Weighted clusters for a compass-type model on the checkerboard lattice, K = (1, 1)

Spins 1/2 with Pauli matrices σ = (X, Y, Z) sit on the infinite checkerboard lattice (a square lattice with both diagonals in every other square). Its 2D cell has two sites (A1, A2), and A2(−1,0) is A2 shifted by (−1,0) cells. Each cell's six bonds form two symmetry classes:
class 1, K₁ = 1: x-bonds A1–A2, A1–A2(−1,0), A1–A2(0,−1), A1–A2(−1,−1) (making a connected net)
class 2, K₂ = 1: y-bonds A1–A1(0,1), A2–A2(1,0) (making chains)
H = Σ K σᵞᵢσᵞⱼ counts each bond once. Here γ is the bond's own axis. Bound the ground-state energy per site, e.

Bounds are rounded outwards (lower ones down, upper ones up). Gaps and percentages come from the printed numbers.

Let k₁, k₂ be the means of ⟨σᵞσᵞ⟩ over each class. Then e = 2k₁ + k₂. A site's half of its bonds splits by axis into anticommuting sums, with norms (2, 1) at A1. Their squares add, so e ≥ −√(2² + 1²) ≥ −2.2361.

Any state bounds e from above. These repeat a unit along the given cell vectors, perhaps with commuting or disjoint gates on top, so that interval arithmetic can evaluate them on the infinite lattice.
optimized unit | repeated by | e ≤
two unentangled spins | (1,0) (0,1) | −2 + 10⁻⁶
two spins with 6 commuting gates exp(−iθSᶻSᶻ), one a bond, in local axes | (1,0) (0,1) | −2.0620
one 16-site cluster | (2,2) (2,−2) | −2.0393
one 16-site cluster joined by three 4-site gates | (2,2) (2,−2) | −2.0626

For Anderson's cluster bound, spread one cell's total couplings, 4 for k₁ and 2 for k₂, over the matching terms in a cluster, to make an operator W. Averaged over its symmetry copies, ⟨W⟩ = 2e in the ground state, so e ≥ λ/2 for its lowest eigenvalue λ. The weights can be tuned, and other terms added with weights that cancel over equivalent places, since neither changes that average. These are six of 50 clusters tried with tuned weights, each the best trade-off of bound and simplicity in its size range, except III, picked as a weaker contrast:
I, a triangle with two of its ten neighbours: A1, A2, A1(0,1), A1(0,−1), A1(0,2)
II, A1 with its six neighbours: A1, A1(0,1), A1(0,−1), A2, A2(−1,0), A2(0,−1), A2(−1,−1)
III, a tetrahedron with four of its twelve neighbours: A1, A2, A1(0,1), A2(−1,0), A1(0,−1), A2(1,0), A1(0,2), A2(−2,0)
IV, a triangle with six of its ten neighbours: A1, A2, A1(0,1), A2(−1,0), A2(1,0), A2(−1,1), A2(−1,−1), A1(0,−1), A1(0,2)
V, a triangle with eight of its ten neighbours: A1, A2, A1(0,1), A2(−1,0), A2(1,0), A1(1,0), A1(1,1), A2(0,1), A2(0,−1), A1(0,−1), A1(0,2)
VI, a triangle with eight of its ten neighbours and one further site: A1, A2, A1(0,1), A2(−1,0), A2(1,0), A2(−2,0), A1(1,0), A1(1,1), A2(0,1), A2(0,−1), A1(0,−1), A1(0,2)

The table has certified lower bounds on e, with the number of free weights in brackets. The gap is from a row's best bound to the best trial state's energy, relative to that energy's magnitude, 2.0626.
cluster | sites | bonds by class | equal weights | tuned weights | added pair terms | added four-site terms | gap | seconds
I | 5 | 2+3 | −2.1719 | −2.1548 (1) | −2.1358 (3) | none free | 3.5% | 0.1
II | 7 | 8+4 | −2.1094 | −2.0958 (2) | −2.0740 (6) | −2.0727 (12) | 0.49% | 0.4
III | 8 | 4+6 | −2.1072 | −2.1071 (1) | −2.0702 (3) | none free | 0.37% | 0.8
IV | 9 | 8+5 | −2.1181 | −2.0772 (6) | −2.0682 (30) | not run | 0.27% | 1
V | 11 | 14+6 | −2.1173 | −2.0709 (10) | −2.0653 (60) | not run | 0.13% | 31
VI | 12 | 14+7 | −2.1228 | −2.0676 (11) | −2.0653 (81) | not run | 0.13% | 45
On V, tuned weights close 85% of the gap from −2.1173 and added pair terms 10%.

Number the sites of VI from 1 to 12. Each row's terms share its weight evenly.
for | terms | equal weight | mean in a ground state of that W | tuned weight
k₁ | 1–2, 2–3 | 4/7 | −0.913 | 1.62
k₁ | 1–4, 3–4 | 4/7 | −0.820 | 1.57
k₁ | 1–10, 3–9 | 4/7 | −0.944 | 0.63
k₁ | 2–7, 2–8 | 4/7 | −0.951 | 0.65
k₁ | 5–7, 5–8 | 4/7 | −0.969 | 0.05
k₁ | 7–10, 8–9 | 4/7 | −0.985 | −0.56
k₁ | 9–12, 10–11 | 4/7 | −0.962 | 0.04
k₂ | 1–3 | 2/7 | −0.202 | 0.49
k₂ | 1–11, 3–12 | 4/7 | −0.267 | 0.5
k₂ | 2–4 | 2/7 | −0.199 | 0.49
k₂ | 2–5 | 2/7 | −0.181 | 0.31
k₂ | 4–6 | 2/7 | −0.490 | 0.2
k₂ | 7–8 | 2/7 | −0.171 | 0.01
Equal weights let k₁ be −0.985 on 7–10 but −0.820 on the equivalent 1–4. Tuning gives these two terms the weights −0.28 and 0.79, and both means become −0.960 in a mixture of the tuned W's lowest states. With these rounded weights, interval Cholesky factorization proves W ≥ −4.1351, so e ≥ −2.0676.

That optimum still tells apart operators that the lattice makes equivalent. Added terms equalize the set below, the best of up to four tried, using six of the 70 further free weights.
added terms | mean beforehand | weight
X₁X₅, X₃X₅ | −0.938 | 0.3
X₁X₆, X₃X₆ | −0.151 | 0.07
X₁X₉, X₃X₁₀ | −0.960 | −0.6
X₂X₁₁, X₂X₁₂ | −0.926 | 0.15
X₄X₇, X₄X₈ | −0.959 | 0.18
X₄X₁₁, X₄X₁₂ | −0.926 | 0.26
X₇X₉, X₈X₁₀ | −0.960 | −0.36
The 13 earlier weights are now 1.3, 1.51, 1.31, 0.48, −0.28, 0, −0.32, 0.5, 0.5, 0.49, 0.25, 0.26, 0. With this rounding, W ≥ −4.1314, so e ≥ −2.0657, a gain of 0.0019. The table's −2.0653 comes from a separate certificate, with all 81 free weights tuned to seven decimals.

The best lower bound is the table's entry for V with added pair terms, whose certificate isn't printed. So −2.0653 ≤ e ≤ −2.0626, which is 0.0626 to 0.0653 below the unentangled state's −2. Diagonalizing 16 sites with periods (2,2) (2,−2) gives an uncertified −2.0648.
uncertified mean | optimum of cluster V | best trial state | difference × coefficient in e
k₁ | −0.9643 | −0.9685 | −0.0084
k₂ | −0.1366 | −0.1257 | 0.0109
The last column adds up to 0.0025, which differs from cluster V's gap of 0.0027 owing to rounding.

Retuning cluster V, without added terms, at other values of K₂ gives these bounds, beside its uncertified means:
K₂ | e ≥ | k₁ | k₂
0.25 | −2.0040 | −1.00 | −0.03
0.5 | −2.0164 | −0.99 | −0.07
0.75 | −2.0381 | −0.98 | −0.11
1.25 | −2.1177 | −0.92 | −0.22
1.5 | −2.1835 | −0.86 | −0.31
2 | −2.4016 | −0.62 | −0.58
Used as a trial state at another K₂, the original ground state has energy e + (k₂)(K₂ − 1), which can't be below that row's bound. Since e ≤ −2.0626, K₂ = 1.25 gives k₂ ≥ (−2.1177 + 2.0626)/0.25 ≥ −0.221 and K₂ = 0.75 gives k₂ ≤ (−2.0381 + 2.0626)/(−0.25) ≤ −0.098.